The order of the low levels of He₂H₃⁵⁺ (line, R = 1.5 bohr)

Two electrons move in the continuum around fixed nuclei: He(1), H(1), H(2), He(2) and H(3) lie on a line in that order, with spacing R, where R = 1.5. In atomic units Ĥ = h₁ + h₂ + 1/r₁₂, with h = −∇²/2 − 2/r_He(1) − 1/r_H(1) − 1/r_H(2) − 2/r_He(2) − 1/r_H(3). Energies omit the nuclear repulsion, 1/1.5 + 3·2/1.5 + 1/3 + 2·2/3 + 1/4.5 + 4/4.5 + 2/6 ≈ 7.778. The point group is C∞v, of whose rotations about the z axis only multiples of 45° are used to sort the states. Levels are numbered 1¹Σ⁺, 2¹Σ⁺, … in each sector. How much of their order can be proved?

Bounds are rounded outwards (lower ones down, upper ones up). Gaps come from the printed numbers.

The states of h below −1.06 are counted by the eigenvalues above 1 of its Birman–Schwinger kernel. Expanding that in 1925 Sturmians, with a bound on the rest, shows that eigenvalue number 30 is at most 0.994, so there are only 29: 11×σ + 6×π + 2×δ + φ. Gaussian orbitals |i⟩ approximate those, and 4×σ + 3×π more allow for correlation. Bounds on their residuals prove h ≥ Σ eᵢ|i⟩⟨i| − 1.06(1 − P), where P projects on all 39. These are the main ones used below, with their radius about the centre of charge, their mean inverse distance from each kind of centre (which shows where they sit) and their e:

orbital | √⟨r²⟩ | ⟨1/r_He(1)⟩ | ⟨1/r_H(1)⟩ | ⟨1/r_H(2)⟩ | ⟨1/r_He(2)⟩ | ⟨1/r_H(3)⟩ | e
1σ | 1.83 | 0.23 | 0.36 | 0.75 | 1.95 | 0.64 | −4.155
2σ | 2.61 | 1.76 | 0.86 | 0.41 | 0.26 | 0.18 | −3.724
3σ | 1.69 | 0.61 | 0.81 | 1.07 | 0.61 | 0.36 | −3.148
4σ | 2.49 | 0.53 | 0.74 | 0.63 | 0.58 | 0.71 | −2.508

Without repulsion a configuration has its bare energy, the sum of its e. A state with an electron outside P is only known to lie above −4.155 − 1.06 = −5.215, a ceiling on every bound from these orbitals. Bazley's projection restores part of the repulsion: by Cauchy–Schwarz, 1/r₁₂ is at least the operator that is (Q r₁₂ Q)⁻¹ on a set Q of configurations and 0 elsewhere, so that replacement lowers every level. Here Q holds all 1521 products, and the true Ĥ in the same space gives upper bounds (35 s). Each gap is relative to the level's distance below the one-electron ion at −4.140.

level | leading configuration (uncertified) | its bare energy | lower | upper | gap
1¹Σ⁺ | 1σ 2σ 96% | −4.155 − 3.724 = −7.879 | −7.631 | −7.603 | 0.81%
1³Σ⁺ | 1σ 2σ 99% | −4.155 − 3.724 = −7.879 | −7.627 | −7.600 | 0.78%
2¹Σ⁺ | (1σ)² 84% | −4.155 − 4.155 = −8.310 | −7.314 | −7.220 | 3.1%
2³Σ⁺ | 1σ 3σ 95% | −4.155 − 3.148 = −7.303 | −6.859 | −6.824 | 1.3%
3¹Σ⁺ | 1σ 3σ 77% | −4.155 − 3.148 = −7.303 | −6.747 | −6.686 | 2.4%
4¹Σ⁺ | (2σ)² 61% | −3.724 − 3.724 = −7.448 | −6.647 | −6.590 | 2.3%
3³Σ⁺ | 2σ 3σ 96% | −3.724 − 3.148 = −6.872 | −6.482 | −6.449 | 1.4%
5¹Σ⁺ | 2σ 3σ 45% | −3.724 − 3.148 = −6.872 | −6.282 | −6.188 | 4.6%
4³Σ⁺ | 1σ 4σ 93% | −4.155 − 2.508 = −6.663 | −6.194 | −6.151 | 2.1%

The same calculation puts every other level at −6.100 or above, so exactly 5·1 + 4·3 = 17 states lie lower, counting each level's spin and spatial degeneracy. The proved order is {1¹Σ⁺, 1³Σ⁺} < 2¹Σ⁺ < 2³Σ⁺ < 3¹Σ⁺ < 4¹Σ⁺ < 3³Σ⁺ < {5¹Σ⁺, 4³Σ⁺}, with overlapping enclosures in braces. Repulsion puts 1³Σ⁺ below 2¹Σ⁺, although 1σ 2σ starts 0.431 above (1σ)².

Separate Temple–Lehmann bounds with correlated Gaussians narrow 1¹Σ⁺ to [−7.604293, −7.603605] and 1³Σ⁺ to [−7.600497, −7.600343]. That sharpens the order to 1¹Σ⁺ < 1³Σ⁺ < 2¹Σ⁺ < 2³Σ⁺ < 3¹Σ⁺ < 4¹Σ⁺ < 3³Σ⁺ < {5¹Σ⁺, 4³Σ⁺}.

Where one configuration makes up at least half of both a triplet and a singlet of the same symmetry, the best of these enclosures test Hund's rule. The means are those of the pure configuration in each spin:

configuration | levels | ⟨r₁₂⟩ | ⟨1/r₁₂⟩ | singlet − triplet | lower level
1σ 2σ | 1³Σ⁺, 1¹Σ⁺ | 4.12, 4.08 | 0.259, 0.276 | [−0.003950, −0.003108] | singlet
1σ 3σ | 2³Σ⁺, 3¹Σ⁺ | 2.52, 2.27 | 0.480, 0.652 | [0.077, 0.173] | triplet